Local energies for hard-core bosons on a tree of six sites

The bonds ⟨ij⟩ are 1–2, 2–3, 3–4, 4–5, 4–6. N bosons, at most one to a site, have H = Σ [V nᵢnⱼ − t(bᵢ†bⱼ + bⱼ†bᵢ)]. Enclose the lowest eigenvalue E₀ for
  (a) N = 3; t = 1; V = 3
  (b) N = 3; t = 1; V = 1 on 1–2, 4 on 2–3 and −1 elsewhere

Bounds are rounded outwards (lower ones down, upper ones up). Percentages come from the rounded numbers as printed.

(a) No off-diagonal element is positive, so by Perron–Frobenius some ground state is nonnegative and has every symmetry. Up to the site permutation (5 6), the amplitudes (with their weights) are ψ₁ on 111000 (1), ψ₂ on 110100 (1), ψ₃ on 110010 (2), ψ₄ on 101100 (1), ψ₅ on 101010 (2), ψ₆ on 100110 (2), ψ₇ on 100011 (1), ψ₈ on 011100 (1), ψ₉ on 011010 (2), ψ₁₀ on 010110 (2), ψ₁₁ on 010011 (1), ψ₁₂ on 001110 (2), ψ₁₃ on 001011 (1), ψ₁₄ on 000111 (1). The weight w counts the configurations that share an amplitude. H is symmetric for the squared norm Σ wψ², and ⟨H⟩ = Σ wψ(Hψ)/Σ wψ². On the amplitudes, H acts as
  (Hψ)₁ = 6ψ₁ − ψ₂
  (Hψ)₂ = −ψ₁ + 3ψ₂ − 2ψ₃ − ψ₄
  (Hψ)₃ = −ψ₂ + 3ψ₃ − ψ₅
  (Hψ)₄ = −ψ₂ + 3ψ₄ − 2ψ₅ − ψ₈
  (Hψ)₅ = −ψ₃ − ψ₄ − ψ₆ − ψ₉
  (Hψ)₆ = −ψ₅ + 3ψ₆ − ψ₇ − ψ₁₀
  (Hψ)₇ = −2ψ₆ − ψ₁₁
  (Hψ)₈ = −ψ₄ + 6ψ₈ − 2ψ₉
  (Hψ)₉ = −ψ₅ − ψ₈ + 3ψ₉ − ψ₁₀
  (Hψ)₁₀ = −ψ₆ − ψ₉ + 3ψ₁₀ − ψ₁₁ − ψ₁₂
  (Hψ)₁₁ = −ψ₇ − 2ψ₁₀ − ψ₁₃
  (Hψ)₁₂ = −ψ₁₀ + 6ψ₁₂ − ψ₁₃
  (Hψ)₁₃ = −ψ₁₁ − 2ψ₁₂ − ψ₁₄
  (Hψ)₁₄ = −ψ₁₃ + 6ψ₁₄
The row sums are 5, −1, 1, −1, −4, 0, −3, 3, 0, −1, −4, 4, −4, 5, so E₀ ≥ −4 (Gershgorin).

For any positive ψ, the lowest level is a weighted average of the entry-by-entry ratios Hψ/ψ, as the overlap of ψ with that nonnegative ground state shows. So the least ratio is a lower bound (Barta), while ⟨H⟩ is an upper bound. ψ = (1, 1, 1, 2, 3, 2, 4, 1, 2, 2, 5, 1, 4, 1) gives Hψ = (5, −2, −1, −2, −7, −3, −9, 0, 0, −4, −12, 0, −8, 2), with ratios of about 5, −2, −1, −1, −2.33, −1.5, −2.25, 0, 0, −2, −2.4, 0, −2, 2. The least gives E₀ ≥ −12/5 = −2.4, and ⟨H⟩ = (5 − 2 − 2 − 4 − 42 − 12 − 36 − 16 − 60 − 32 + 2)/(1 + 1 + 2 + 4 + 18 + 8 + 16 + 1 + 8 + 8 + 25 + 2 + 16 + 1) = −199/111 ≤ −1.7927.

ψ = (1, 2, 2, 4, 7, 5, 12, 2, 3, 5, 15, 2, 10, 2) gives Hψ = (4, −3, −3, −6, −14, −9, −25, 2, −5, −10, −32, −3, −21, 2), with ratios of about 4, −1.5, −1.5, −1.5, −2, −1.8, −2.08, 1, −1.67, −2, −2.13, −1.5, −2.1, 1. The least gives E₀ ≥ −32/15 ≥ −2.1334, and ⟨H⟩ = (4 − 6 − 12 − 24 − 196 − 90 − 300 + 4 − 30 − 100 − 480 − 12 − 210 + 4)/(1 + 4 + 8 + 16 + 98 + 50 + 144 + 4 + 18 + 50 + 225 + 8 + 100 + 4) = −724/365 ≤ −1.9835.

Hence −2.1334 ≤ E₀ ≤ −1.9835, a gap of 7.6% of the trial energy's depth below the best unsymmetrized configuration (at 0). Numerically (uncertified) E₀ ≈ −2.0239, so the lower bound has 73% of the slack.

(b) Now
  (Hψ)₁ = 5ψ₁ − ψ₂
  (Hψ)₂ = −ψ₁ + ψ₂ − 2ψ₃ − ψ₄
  (Hψ)₃ = −ψ₂ + ψ₃ − ψ₅
  (Hψ)₄ = −ψ₂ − ψ₄ − 2ψ₅ − ψ₈
  (Hψ)₅ = −ψ₃ − ψ₄ − ψ₆ − ψ₉
  (Hψ)₆ = −ψ₅ − ψ₆ − ψ₇ − ψ₁₀
  (Hψ)₇ = −2ψ₆ − ψ₁₁
  (Hψ)₈ = −ψ₄ + 3ψ₈ − 2ψ₉
  (Hψ)₉ = −ψ₅ − ψ₈ + 4ψ₉ − ψ₁₀
  (Hψ)₁₀ = −ψ₆ − ψ₉ − ψ₁₀ − ψ₁₁ − ψ₁₂
  (Hψ)₁₁ = −ψ₇ − 2ψ₁₀ − ψ₁₃
  (Hψ)₁₂ = −ψ₁₀ − 2ψ₁₂ − ψ₁₃
  (Hψ)₁₃ = −ψ₁₁ − 2ψ₁₂ − ψ₁₄
  (Hψ)₁₄ = −ψ₁₃ − 2ψ₁₄
The row sums are 4, −3, −1, −5, −4, −4, −3, 0, 1, −5, −4, −4, −4, −3, so E₀ ≥ −5.

ψ = (1, 1, 1, 2, 2, 3, 3, 1, 1, 4, 4, 4, 4, 2) gives Hψ = (4, −4, −2, −8, −7, −12, −10, −1, −3, −16, −15, −16, −14, −8), with ratios of about 4, −4, −2, −4, −3.5, −4, −3.33, −1, −3, −4, −3.75, −4, −3.5, −4. The least gives E₀ ≥ −4, and ⟨H⟩ = (4 − 4 − 4 − 16 − 28 − 72 − 30 − 1 − 6 − 128 − 60 − 128 − 56 − 16)/(1 + 1 + 2 + 4 + 8 + 18 + 9 + 1 + 2 + 32 + 16 + 32 + 16 + 4) = −545/146 ≤ −3.7328.

ψ = (1, 3, 3, 7, 7, 13, 12, 3, 4, 18, 17, 18, 16, 9) gives Hψ = (2, −11, −7, −27, −27, −50, −43, −6, −12, −70, −64, −70, −62, −34), with ratios of about 2, −3.67, −2.33, −3.86, −3.86, −3.85, −3.58, −2, −3, −3.89, −3.76, −3.89, −3.875, −3.78. The least gives E₀ ≥ −35/9 ≥ −3.8889, and ⟨H⟩ = (2 − 33 − 42 − 189 − 378 − 1300 − 516 − 18 − 96 − 2520 − 1088 − 2520 − 992 − 306)/(1 + 9 + 18 + 49 + 98 + 338 + 144 + 9 + 32 + 648 + 289 + 648 + 256 + 81) = −2499/655 ≤ −3.8152.

Hence −3.8889 ≤ E₀ ≤ −3.8152, a gap of 4.1% of the trial energy's depth below the best unsymmetrized configuration (at −2). Numerically E₀ ≈ −3.8286, so the lower bound has 82% of the slack.